Rydberg blockade on a king's graph with vacancies (20 atoms), at detuning Δ = 3

20 atoms sit on a square grid of spacing 1 (dots are empty):
  .  1  2  .  3
  4  .  .  5  6
  7  8  9 10 11
 12 13 14 15 16
 17 18 19  . 20
A radius of 1.6 blockades 46 pairs. No such pair may be doubly excited. In units of half the Rabi frequency, H = −Σ σˣᵢ − Δk on the allowed configurations, where k counts excited atoms and Δ = 3. Bound the lowest energy E₀.

Bounds, including those on Hψ/ψ, ⟨k⟩ and the cliques' levels, are rounded outwards (lower ones down, upper ones up). Widths come from the printed bounds.

Keeping the blockade only inside the cliques {1,2}, {3}, {4,7,8}, {5,6,10,11}, {9}, {12,13,17,18}, {14,19}, {15,16,20} enlarges the space, which can only lower the energy. Each clique is then a superatom whose drive grows as √size, with lowest level −(3 + √(9 + 4×4))/2 = −4, −(3 + √(9 + 4×3))/2 > −3.792, −(3 + √(9 + 4×2))/2 > −3.562 and −(3 + √(9 + 4×1))/2 > −3.303, so E₀ ≥ −2×4 − 2×3.792 − 2×3.562 − 2×3.303 = −29.314.

Off-diagonal elements are ≤ 0, so E₀ ≥ min Hψ/ψ for any ψ > 0 (Barta). The N(k) configurations with k excitations leave at most F(k) atoms free to be excited. Take ψ = 1.47ᵏ. Then Hψ/ψ (last column) is lowest for an excited set that leaves the most free:
k | N | such a set | its free atoms | F | −k/1.47 − 3k − 1.47F ≥
0 | 1 | {} | {1…20} | 20 | −29.4
1 | 20 | {1} | {3,5…20} | 17 | −28.68
2 | 144 | {2,3} | {4,7…20} | 15 | −29.42
3 | 479 | {2,3,4} | {9…20} | 12 | −28.69
4 | 793 | {2,3,11,20} | {4,7,8,9,12,13,14,17,18,19} | 10 | −29.43
5 | 662 | {2,3,4,11,20} | {9,12,13,14,17,18,19} | 7 | −28.7
6 | 280 | {2,3,4,9,11,20} | {12,17,18,19} | 4 | −27.97
7 | 57 | {2,3,4,9,11,19,20} | {12,17} | 2 | −28.71
8 | 4 | {1,3,7,9,11,17,19,20} | {} | 0 | −29.45
So this ψ gives E₀ ≥ −29.45. From above, ψ = 4.7ᵏ weights the rows by N×22.09ᵏ, mostly k = 6 (7.9%), k = 7 (35.7%) and k = 8 (55.4%). The unrounded weights give ⟨k⟩ ≥ 7.456, so E₀ ≤ −(3 + 2/4.7)⟨k⟩ ≤ −25.54.

Now let ψ be any function of k. Barta gives E₀ ≥ −28.7 if every ratio r(k) = ψ(k+1)/ψ(k) has F(k)r(k) ≤ 28.7 − 3k − k/r(k−1). Rounding each down:
  r(0) = 28.7/20 → 1.435
  r(1) = (28.7 − 3 − 1/1.435)/17 → 1.47
  r(2) = (28.7 − 6 − 2/1.47)/15 → 1.422
  r(3) = (28.7 − 9 − 3/1.422)/12 → 1.465
  r(4) = (28.7 − 12 − 4/1.465)/10 → 1.396
  r(5) = (28.7 − 15 − 5/1.396)/7 → 1.445
  r(6) = (28.7 − 18 − 6/1.445)/4 → 1.636
  r(7) = (28.7 − 21 − 7/1.636)/2 → 1.71
and finally 28.7 − 24 − 8/1.71 ≈ 0.022 ≥ 0. This is a tridiagonal eigenproblem with squared off-diagonals (k+1)F(k) = 20, 34, 45, 48, 50, 42, 28, 16. Rayleigh's upper bound replaces F(k) by its mean (k+1)N(k+1)/N(k), giving 20, 2²×144/20 ≈ 28.8, 3²×479/144 ≈ 29.9, 4²×793/479 ≈ 26.5, 5²×662/793 ≈ 20.9, 6²×280/662 ≈ 15.2, 7²×57/280 ≈ 9.98, 8²×4/57 ≈ 4.49.

Barta's and Rayleigh's bounds, each optimized separately, with parameters counted after symmetry and widths relative to the 2.8745 that driving provably gains below −24:
  ψ(k), from the two tridiagonal eigenvalues (8 parameters): [−28.6923, −25.5696], 109%
  a factor per excited atom (20 parameters, 0.3 s): [−27.5331, −26.8255], 25%
  × a function of k (27 parameters, 0.3 s): [−27.3098, −26.8261], 17%
  × a factor per free atom (44 parameters, 2 s): [−26.9360, −26.8686], 2.3%
  × pair factors at distance 2 in the blockade graph (93 parameters, 11 s): [−26.9266, −26.8689], 2.0%
  eigenvector (all 2440 configurations): [−26.8746, −26.8745]

Eigenvectors also give E₀ ≥ −25.0854 at Δ = 2.75 and −28.6893 at 3.25. By concavity in Δ, the ground state's ⟨k⟩ lies between 4(26.8745 − 25.0854) = 7.1564 and 4(28.6893 − 26.8745) = 7.2592. So a measurement finds one of the 4 maximum independent sets with probability ≥ ⟨k⟩ − 7 ≥ 0.1564 (numerically 0.44).